A wire network of nine cells at flux 1/10 per square

· · 1 1 2
3 4 5 5 6
3 4 · · ·
7 8 8 · ·
9 9 · · ·

Equal digits mark the unit squares of one cell, and thin wires follow the cells' outlines. With f = 1/10 flux quanta per square, bound the lowest eigenvalue λ of (−i d/ds − a)², where a is the vector potential along a wire and junctions are Kirchhoff. In a superconductor, λ sets the Little–Parks shift of Tc.

Bounds are rounded outwards (lower ones down, upper ones up). Percentages come from the printed bounds.

From the picture's lower left corner, the junctions are at A(4, 5), B(1, 4), C(2, 4), D(4, 4), E(5, 4), F(2, 3), G(4, 3), H(0, 2), I(1, 2), J(2, 2), K(0, 1), L(1, 1), M(2, 1). A ring of length P whose flux is δ from an integer costs at least (2πδ/P)². Share out each wire's kinetic energy among rings:

cells enclosed | wires | P | flux | level | share | share×level ≥
1 | AC AD CD | 6 | 1/5 | π²/225 | 1/5 | 0.0087
3 | BH BI HI | 6 | 1/5 | π²/225 | 1/5 | 0.0087
6 | DE DG EG | 4 | 1/10 | π²/400 | 1/10 | 0.0024
9 | KL KM LM | 6 | 1/5 | π²/225 | 3/10 | 0.0131
1, 2 | AC AE CD DE | 8 | 3/10 | 9π²/1600 | 3/10 | 0.0166
1, 5 | AC AD CF DG FG | 8 | 2/5 | π²/100 | 1/10 | 0.0098
2, 6 | AD AE DG EG | 6 | 1/5 | π²/225 | 2/5 | 0.0175
4, 5 | BC BI CD DG FG FJ IJ | 10 | 2/5 | 4π²/625 | 1/10 | 0.0063
7, 9 | HI HK IL KM LM | 8 | 3/10 | 9π²/1600 | 1/10 | 0.0055
8, 9 | IJ IL JM KL KM | 10 | 2/5 | 4π²/625 | 1/5 | 0.0126
1, 2, 5 | AC AE CF DE DG FG | 10 | 1/2 | π²/100 | 1/10 | 0.0098
1, 2, 6 | AC AE CD DG EG | 10 | 2/5 | 4π²/625 | 1/10 | 0.0063
1, 5, 6 | AC AD CF DE EG FG | 10 | 1/2 | π²/100 | 1/5 | 0.0197
2, 5, 6 | AD AE CD CF EG FG | 10 | 2/5 | 4π²/625 | 1/10 | 0.0063
3, 4, 5 | BC BH CD DG FG FJ HI IJ | 12 | 3/5 | π²/225 | 1/10 | 0.0043
3, 4, 7 | BC BH CF FJ HK IJ IL KL | 10 | 1/2 | π²/100 | 1/5 | 0.0197
3, 4, 8 | BC BH CF FJ HI IL JM LM | 12 | 3/5 | π²/225 | 1/10 | 0.0043
3, 7, 8 | BH BI HK IJ JM KL LM | 12 | 1/2 | π²/144 | 1/10 | 0.0068
3, 7, 9 | BH BI HK IL KM LM | 12 | 1/2 | π²/144 | 1/5 | 0.0137
4, 5, 6 | BC BI CD DE EG FG FJ IJ | 12 | 1/2 | π²/144 | 1/10 | 0.0068
4, 7, 8 | BC BI CF FJ HI HK JM KL LM | 12 | 1/2 | π²/144 | 1/5 | 0.0137
7, 8, 9 | HI HK IJ JM KM | 10 | 1/2 | π²/100 | 1/5 | 0.0197

No wire's shares may exceed 1 in all, and each wire collects share×level from every ring through it. The phase θ is for later.

wire | cells beside it | ℓ | θ = 2πf∫x dy | share used | cost per probability
AC | 1 | 3 | −2π/5 | 1 | 0.0087 + 0.0166 + 0.0098 + 0.0098 + 0.0063 + 0.0197 = 0.0709
AD | 1, 2 | 1 | −4π/5 | 1 | 0.0087 + 0.0098 + 0.0175 + 0.0197 + 0.0063 = 0.0620
AE | 2 | 2 | −π | 1 | 0.0166 + 0.0175 + 0.0098 + 0.0063 + 0.0063 = 0.0565
BC | 4 | 1 | 0 | 4/5 | 0.0063 + 0.0043 + 0.0197 + 0.0043 + 0.0068 + 0.0137 = 0.0551
BH | 3 | 3 | 0 | 9/10 | 0.0087 + 0.0043 + 0.0197 + 0.0043 + 0.0068 + 0.0137 = 0.0575
BI | 3, 4 | 2 | −2π/5 | 9/10 | 0.0087 + 0.0063 + 0.0068 + 0.0137 + 0.0068 + 0.0137 = 0.0560
CD | 1, 5 | 2 | 0 | 1 | 0.0087 + 0.0166 + 0.0063 + 0.0063 + 0.0063 + 0.0043 + 0.0068 = 0.0553
CF | 4, 5 | 1 | −2π/5 | 1 | 0.0098 + 0.0098 + 0.0197 + 0.0063 + 0.0197 + 0.0043 + 0.0137 = 0.0833
DE | 2, 6 | 1 | 0 | 4/5 | 0.0024 + 0.0166 + 0.0098 + 0.0197 + 0.0068 = 0.0553
DG | 5, 6 | 1 | −4π/5 | 1 | 0.0024 + 0.0098 + 0.0175 + 0.0063 + 0.0098 + 0.0063 + 0.0043 = 0.0564
EG | 6 | 2 | −π | 1 | 0.0024 + 0.0175 + 0.0063 + 0.0197 + 0.0063 + 0.0068 = 0.0590
FG | 5 | 2 | 0 | 4/5 | 0.0098 + 0.0063 + 0.0098 + 0.0197 + 0.0063 + 0.0043 + 0.0068 = 0.0630
FJ | 4 | 1 | −2π/5 | 4/5 | 0.0063 + 0.0043 + 0.0197 + 0.0043 + 0.0068 + 0.0137 = 0.0551
HI | 3, 7 | 1 | 0 | 9/10 | 0.0087 + 0.0055 + 0.0043 + 0.0043 + 0.0137 + 0.0197 = 0.0562
HK | 7 | 1 | 0 | 1 | 0.0055 + 0.0197 + 0.0068 + 0.0137 + 0.0137 + 0.0197 = 0.0791
IJ | 4, 8 | 1 | 0 | 1 | 0.0063 + 0.0126 + 0.0043 + 0.0197 + 0.0068 + 0.0068 + 0.0197 = 0.0762
IL | 7, 8 | 1 | −π/5 | 4/5 | 0.0055 + 0.0126 + 0.0197 + 0.0043 + 0.0137 = 0.0558
JM | 8 | 3 | −3π/5 | 4/5 | 0.0126 + 0.0043 + 0.0068 + 0.0137 + 0.0197 = 0.0571
KL | 7, 9 | 1 | 0 | 1 | 0.0131 + 0.0126 + 0.0197 + 0.0068 + 0.0137 = 0.0659
KM | 9 | 4 | 2π/5 | 1 | 0.0131 + 0.0055 + 0.0126 + 0.0137 + 0.0197 = 0.0646
LM | 8, 9 | 1 | 0 | 1 | 0.0131 + 0.0055 + 0.0043 + 0.0068 + 0.0137 + 0.0137 = 0.0571

The cheapest wire bounds the whole, so λ ≥ 0.0551, set by BC and FJ. From above, London's trial state has constant modulus. If its phase winds (0, 0, 0, 0, 0, 0, 0, 0, 0) times around the cells, its loop currents 2πj obey Kirchhoff's equations, with lengths as resistances and winding − flux as the source:

6j₁ − j₂ − 2j₅ = −1/5
−j₁ + 4j₂ − j₆ = −1/10
6j₃ − 2j₄ − j₇ = −1/5
−2j₃ + 6j₄ − j₅ − j₈ = −1/5
−2j₁ − j₄ + 6j₅ − j₆ = −1/5
−j₂ − j₅ + 4j₆ = −1/10
−j₃ + 4j₇ − j₈ − j₉ = −1/10
−j₄ − j₇ + 6j₈ − j₉ = −1/5
−j₇ − j₈ + 6j₉ = −1/5

Thus j ≈ (−0.06961, −0.05724, −0.07340, −0.08270, −0.08021, −0.05936, −0.07498, −0.06917, −0.05736), and Σj×(right side) ≈ 0.1056. Times 4π², over the total length 35, this gives λ ≤ 0.1192. The windings (0, 0, 0, 1, 0, 0, 0, 0, 0) give the next-lowest value, 0.1639.

Solving on each wire gives an exact count. The levels below k² number Σ⌊kℓ/π⌋ plus the negative pivots of the Hermitian matrix with diagonal Σ cot kℓ and off-diagonals −Σexp(iθ)/sin kℓ.

Here every kℓ is below π, so only the pivots count.

k | pivots, A to M | count
0.3331 | 4.81, 4.81, 5.46, 7.27, 2.69, 4.99, 0.338, 5.57, 6.03, 0.934, 3.14, 0.824, 0.0012 | 0
0.3332 | 4.80, 4.80, 5.45, 7.27, 2.69, 4.98, 0.335, 5.56, 6.02, 0.909, 3.10, 0.695, −0.038 | 1

The count gives 0.110955 ≤ λ ≤ 0.111023. The rings reach 50% of that upper bound, and London's exceeds it by 7.4%.

The three methods at this and other fields:

flux f | rings' bound, best shares | λ | London's bound | windings
1/16 | 0.0274 | 0.0456 to 0.0457 | 0.0466 | (0, 0, 0, 0, 0, 0, 0, 0, 0)
1/10 | 0.0580 | 0.110955 to 0.111023 | 0.120 | (0, 0, 0, 0, 0, 0, 0, 0, 0)
1/8 | 0.0728 | 0.140 to 0.141 | 0.185 | (0, 0, 0, 1, 0, 0, 0, 0, 0)
3/16 | 0.0804 | 0.195 to 0.196 | 0.258 | (0, 0, 0, 0, 1, 0, 0, 1, 0)
1/4 | 0.106 | 0.224 to 0.225 | 0.275 | (0, 0, 1, 0, 1, 0, 0, 1, 0)
3/8 | 0.0718 | 0.141 to 0.142 | 0.207 | (1, 0, 1, 1, 1, 0, 0, 1, 1)
1/2 | 0.0537 | 0.101 to 0.102 | 0.199 | (1, 0, 1, 1, 1, 1, 0, 1, 1)